Ground-state bootstrap of a double well coupled to three harmonic modes

On the whole of ℝ⁴, with ħ = 1, H = ½(p_x² + p_y² + p_z² + p_w²) + V and
  V = 0.5(x² − 1)² + (y − x)² + (z − x²)² + 0.5(w − x)².
Bound the ground energy E₀ on both sides.

Bounds, including derived ones, are rounded outwards (lower ones down, upper ones up). Widths, growth factors and percentages come from the printed numbers, and keep two significant digits.

Expanded, V = 1.5x⁴ − 2x²z + 0.5x² − 2xy − xw + y² + z² + 0.5w² + 0.5. The ground state is invariant under (x, y, w) → (−x, −y, −w). The partial derivatives of V are
  V_x = 6x³ − 4xz + x − 2y − w
  V_y = −2x + 2y
  V_z = −2x² + 2z
  V_w = −x + w
Stationarity, ⟨[H, O]⟩ = 0, gives
  O = xp_x: ⟨p_x²⟩ = 6⟨x⁴⟩ − 4⟨x²z⟩ + ⟨x²⟩ − 2⟨xy⟩ − ⟨xw⟩
  O = yp_y: ⟨p_y²⟩ = −2⟨xy⟩ + 2⟨y²⟩
  O = zp_z: ⟨p_z²⟩ = −2⟨x²z⟩ + 2⟨z²⟩
  O = wp_w: ⟨p_w²⟩ = −⟨xw⟩ + ⟨w²⟩
  O = p_z: −2⟨x²⟩ + 2⟨z⟩ = 0
  O = xp_y − yp_x: −6⟨x³y⟩ + 4⟨xyz⟩ − 2⟨x²⟩ + ⟨xy⟩ + 2⟨y²⟩ + ⟨yw⟩ = 0
So E₀ = ⟨ε⟩, with ε = 4.5x⁴ − 5x²z + x² − 4xy − 2xw + 2y² + 2z² + w² + 0.5.

Every state has ⟨O†O⟩ ≥ 0, and the ground state also has ⟨O†[H, O]⟩ ≥ 0, as O cannot lower its energy. For O = ∂_x + W, with a polynomial W, these are ⟨P⟩ ≥ 0 and ⟨N⟩ ≥ 0, where
  P = xV_x + W² − W_x, N = ½V_xx − 2WV_x + 0.5|∇W|², and likewise in the other variables.

From below:
  O = ∂_x + 1.5x − 0.8y − 0.5w: P₁ = 6x⁴ − 4x²z + 3.25x² − 4.4xy − 2.5xw + 0.64y² + 0.8yw + 0.25w² − 1.5
  O = ∂_y − 0.8x + 1.1y − 0.2w: P₂ = 0.64x² − 3.76xy + 0.32xw + 3.21y² − 0.44yw + 0.04w² − 1.1
  O = ∂_z + 1.4z − 1.4x²: P₃ = 1.96x⁴ − 5.92x²z + 3.96z² − 1.4
  O = ∂_w − 0.5x − 0.2y + 0.8w: P₄ = 0.25x² + 0.2xy − 1.8xw + 0.04y² − 0.32yw + 1.64w² − 0.8
  ε − 0.5P₁ − 0.5P₂ − 0.5P₃ − 0.5P₄ = 0.52x⁴ − 0.04x²z − 1.07x² − 0.02xy − 0.01xw + 0.055y² − 0.02yw + 0.02z² + 0.035w² + 2.9
This equals 2.3 + Σ vᵀGv, where the positive pivots of G's Gaussian elimination show that it is a sum of squares:
  v = (z, x², 1), G = [0.02, −0.02, 0; −0.02, 0.52, −0.5375; 0, −0.5375, 0.6], pivots ≈ 0.020, 0.50, 0.022
  v = (w, y, x), G = [0.035, −0.01, −0.005; −0.01, 0.055, −0.01; −0.005, −0.01, 0.005], pivots ≈ 0.035, 0.052, 0.0018
Hence E₀ ≥ 2.3.

Give weight 1 to x and weight 2 to y, z, w and each momentum. Both conditions, for all O up to a total weight, and stationarity, for products of two such O, form a semidefinite program in the moments. Its least and greatest ⟨H⟩ bound E₀, and its duals are checked exactly. The width between the bounds is relative to the zero-point energy, E₀ − min V ≈ 2.99.

constraints | free moments | lower | upper | width | seconds
⟨V⟩ with position moments only | 10 | 0 | none | — | 0.009
weight 2, without ⟨O†[H, O]⟩ ≥ 0 | 8 | 2.40 | none | — | 0.01
weight 2 (10 operators) | 8 | 2.40 | 3.47 | 0.36 | 0.03
weight 3 (18 operators) | 24 | 2.973 | 3.14 | 0.056 | 0.06
weight 4 (54 operators) | 66 | 2.98948 | 2.98981 | 1.1×10⁻⁴ | 0.7
weight 5 (90 operators) | 176 | 2.9895849 | 2.9895914 | 2.2×10⁻⁶ | 8

Trial states give E₀ ≤ 3.25 (Hartree product) and E₀ ≤ 2.9895881 (20 oscillator states a variable). The bootstrap's upper bound passes the first at weight 3.

With constraints left out at weight 4, each bound's distance from the opposite end of the best interval, [2.9895849, 2.9895881], grows by the factor in brackets:

restriction | lower | upper
momenta appear in no product | 2.958 (×290) | 3.33 (×1500)
no product of two momenta | 2.9882 (×13) | 2.9930 (×15)
⟨O†[H, O]⟩ ≥ 0 only to weight 3, stationarity kept | 2.979 (×98) | 3.13 (×620)
no O of weight 4 acts on y | 2.98898 (×5.6) | 2.9910 (×6.3)
no O of weight 4 acts on w | 2.98917 (×3.9) | 2.9908 (×5.4)

The same constraints bound other means. The further columns are uncertified.

mean of | certified at weight 4 | a loose optimum at weight 2, without ⟨O†[H, O]⟩ ≥ 0 | Hartree product state
z | [0.39284, 0.39366] | 1.05 | 0.25
x² | [0.39284, 0.39366] | 1.05 | 0.25
y² | [0.54639, 0.54718] | 1.14 | 0.35
z² | [0.56538, 0.56581] | 1.46 | 0.42
w² | [0.66221, 0.66295] | 1.23 | 0.50
xy | [0.23379, 0.23461] | 0.85 | 0 within 10⁻⁴
z²w² | [0.42451, 0.42531] | not fixed | 0.21
yw | [0.17574, 0.17650] | 0.76 | 0 within 10⁻⁴
x⁴ | [0.38487, 0.38558] | 1.10 | 0.17

O = 0.75x + 0.85y + w + 0.32xz − 0.11x³ has zero mean, ⟨O[H, O]⟩ ≤ 1.1848 and ⟨O²⟩ ≥ 2.3384, so E₁ − E₀ ≤ 0.507 (diagonalization gives 0.496). The variance of x is at least 0.392, so the dipole sum rule makes its polarizability at least 4 × 0.392² ≥ 0.614. A Gaussian with variances 0.24, 0.35, 0.35 and 0.5, centred at (0, 0, 0.24, 0), gives E₀ ≤ 3.257, above the best upper bound by 8.9% of the zero-point energy.